The curvature of the energy in N for hard-core bosons on the complete bipartite graph of 3 + 4 sites

The bonds ⟨ij⟩ are 1–4, 1–5, 1–6, 1–7, 2–4, 2–5, 2–6, 2–7, 3–4, 3–5, 3–6, 3–7. N bosons, at most one to a site, have H = Σ [V nᵢnⱼ − t(bᵢ†bⱼ + bⱼ†bᵢ)]. With E(N) the lowest eigenvalue, is G = E(N + 1) + E(N − 1) − 2E(N) positive?
  (a) N = 2; t = 2; V = −1
  (b) N = 2; t = 1; V = 8
  (c) N = 2; t = 1; V = 1

Bounds are rounded outwards (lower ones down, upper ones up). Percentages come from the rounded numbers as printed.

(a) Take N = 1. No off-diagonal element is positive, so by Perron–Frobenius some ground state is nonnegative and has every symmetry. Up to the site permutations (4 5 6 7), (1 2), (1 3) and (4 5), the amplitudes (with their weights) are ψ₁ on 1000000 (3), ψ₂ on 0001000 (4). The weight w counts the configurations that share an amplitude. H is symmetric for the squared norm Σ wψ², and ⟨H⟩ = Σ wψ(Hψ)/Σ wψ². On the amplitudes, H acts as
  (Hψ)₁ = −8ψ₂
  (Hψ)₂ = −6ψ₁
For any positive ψ, the lowest level is a weighted average of the entry-by-entry ratios Hψ/ψ, as the overlap of ψ with that nonnegative ground state shows. So the least ratio is a lower bound (Barta), while ⟨H⟩ is an upper bound. ψ = (15, 13) gives Hψ = (−104, −90), with ratios of about −6.93, −6.92. The least gives E(1) ≥ −104/15 ≥ −6.9334, and ⟨H⟩ = (−4680 − 4680)/(675 + 676) = −9360/1351 ≤ −6.9282.

Take N = 2. The amplitudes (with their weights) are ψ₁ on 1100000 (3), ψ₂ on 1001000 (12), ψ₃ on 0001100 (6). Now
  (Hψ)₁ = −16ψ₂
  (Hψ)₂ = −4ψ₁ − ψ₂ − 6ψ₃
  (Hψ)₃ = −12ψ₂
ψ = (17, 13, 13) gives Hψ = (−208, −159, −156), with ratios of about −12.24, −12.23, −12. The least gives E(2) ≥ −208/17 ≥ −12.2353, and ⟨H⟩ = (−10608 − 24804 − 12168)/(867 + 2028 + 1014) ≤ −12.1719.

Take N = 3. The amplitudes (with their weights) are ψ₁ on 1110000 (1), ψ₂ on 1101000 (12), ψ₃ on 1001100 (18), ψ₄ on 0001110 (4). Now
  (Hψ)₁ = −24ψ₂
  (Hψ)₂ = −2ψ₁ − 2ψ₂ − 12ψ₃
  (Hψ)₃ = −8ψ₂ − 2ψ₃ − 4ψ₄
  (Hψ)₄ = −18ψ₃
ψ = (40, 26, 23, 27) gives Hψ = (−624, −408, −362, −414), with ratios of about −15.6, −15.69, −15.74, −15.33. The least gives E(3) ≥ −362/23 ≥ −15.7392, and ⟨H⟩ = (−24960 − 127296 − 149868 − 44712)/(1600 + 8112 + 9522 + 2916) ≤ −15.6585.

Hence G ≥ −15.7392 − 6.9334 − 2·(−12.1719) = 1.6712 and G ≤ −15.6585 − 6.9282 − 2·(−12.2353) = 1.8839, a range of 12% of the uncertified numerical value 1.758. So G > 0, and at any chemical potential μ strictly between −5.2385 and −3.5673, E − μN is lower at N = 2 than at 1 or 3.

(b) Take N = 1. Up to the site permutations (4 5 6 7), (1 2), (1 3) and (4 5), the amplitudes (with their weights) are ψ₁ on 1000000 (3), ψ₂ on 0001000 (4). Now
  (Hψ)₁ = −4ψ₂
  (Hψ)₂ = −3ψ₁
ψ = (15, 13) gives Hψ = (−52, −45), with ratios of about −3.47, −3.46. The least gives E(1) ≥ −52/15 ≥ −3.4667, and ⟨H⟩ = (−2340 − 2340)/(675 + 676) = −4680/1351 ≤ −3.4641.

Take N = 2. The amplitudes (with their weights) are ψ₁ on 1100000 (3), ψ₂ on 1001000 (12), ψ₃ on 0001100 (6). Now
  (Hψ)₁ = −8ψ₂
  (Hψ)₂ = −2ψ₁ + 8ψ₂ − 3ψ₃
  (Hψ)₃ = −6ψ₂
ψ = (39, 15, 29) gives Hψ = (−120, −45, −90), with ratios of about −3.08, −3, −3.10. The least gives E(2) ≥ −90/29 ≥ −3.1035, and ⟨H⟩ = (−14040 − 8100 − 15660)/(4563 + 2700 + 5046) ≤ −3.0709.

Take N = 3. The amplitudes (with their weights) are ψ₁ on 1110000 (1), ψ₂ on 1101000 (12), ψ₃ on 1001100 (18), ψ₄ on 0001110 (4). Now
  (Hψ)₁ = −12ψ₂
  (Hψ)₂ = −ψ₁ + 16ψ₂ − 6ψ₃
  (Hψ)₃ = −4ψ₂ + 16ψ₃ − 2ψ₄
  (Hψ)₄ = −9ψ₃
ψ = (38, 4, 5, 35) gives Hψ = (−48, −4, −6, −45), with ratios of about −1.26, −1, −1.2, −1.29. The least gives E(3) ≥ −9/7 ≥ −1.2858, and ⟨H⟩ = (−1824 − 192 − 540 − 6300)/(1444 + 192 + 450 + 4900) = −4428/3493 ≤ −1.2676.

Hence G ≥ −1.2858 − 3.4667 − 2·(−3.0709) = 1.3893 and G ≤ −1.2676 − 3.4641 − 2·(−3.1035) = 1.4753, a range of 6.1% of the numerical value 1.410. So G > 0, and at any chemical potential μ strictly between 0.3958 and 1.7851, E − μN is lower at N = 2 than at 1 or 3.

(c) Take N = 1. Up to the site permutations (4 5 6 7), (1 2), (1 3) and (4 5), the amplitudes (with their weights) are ψ₁ on 1000000 (3), ψ₂ on 0001000 (4). Now
  (Hψ)₁ = −4ψ₂
  (Hψ)₂ = −3ψ₁
ψ = (15, 13) gives Hψ = (−52, −45), with ratios of about −3.47, −3.46. The least gives E(1) ≥ −52/15 ≥ −3.4667, and ⟨H⟩ = (−2340 − 2340)/(675 + 676) = −4680/1351 ≤ −3.4641.

Take N = 2. The amplitudes (with their weights) are ψ₁ on 1100000 (3), ψ₂ on 1001000 (12), ψ₃ on 0001100 (6). Now
  (Hψ)₁ = −8ψ₂
  (Hψ)₂ = −2ψ₁ + ψ₂ − 3ψ₃
  (Hψ)₃ = −6ψ₂
ψ = (12, 8, 9) gives Hψ = (−64, −43, −48), with ratios of about −5.33, −5.375, −5.33. The least gives E(2) ≥ −43/8 = −5.375, and ⟨H⟩ = (−2304 − 4128 − 2592)/(432 + 768 + 486) = −1504/281 ≤ −5.3523.

Take N = 3. The amplitudes (with their weights) are ψ₁ on 1110000 (1), ψ₂ on 1101000 (12), ψ₃ on 1001100 (18), ψ₄ on 0001110 (4). Now
  (Hψ)₁ = −12ψ₂
  (Hψ)₂ = −ψ₁ + 2ψ₂ − 6ψ₃
  (Hψ)₃ = −4ψ₂ + 2ψ₃ − 2ψ₄
  (Hψ)₄ = −9ψ₃
ψ = (24, 11, 10, 16) gives Hψ = (−132, −62, −56, −90), with ratios of about −5.5, −5.64, −5.6, −5.625. The least gives E(3) ≥ −62/11 ≥ −5.6364, and ⟨H⟩ = (−3168 − 8184 − 10080 − 5760)/(576 + 1452 + 1800 + 1024) = −6798/1213 ≤ −5.6042.

Hence G ≥ −5.6364 − 3.4667 − 2·(−5.3523) = 1.6015 and G ≤ −5.6042 − 3.4641 − 2·(−5.375) = 1.6817, a range of 4.9% of the numerical value 1.636. So G > 0, and at any chemical potential μ strictly between −1.8856 and −0.2841, E − μN is lower at N = 2 than at 1 or 3.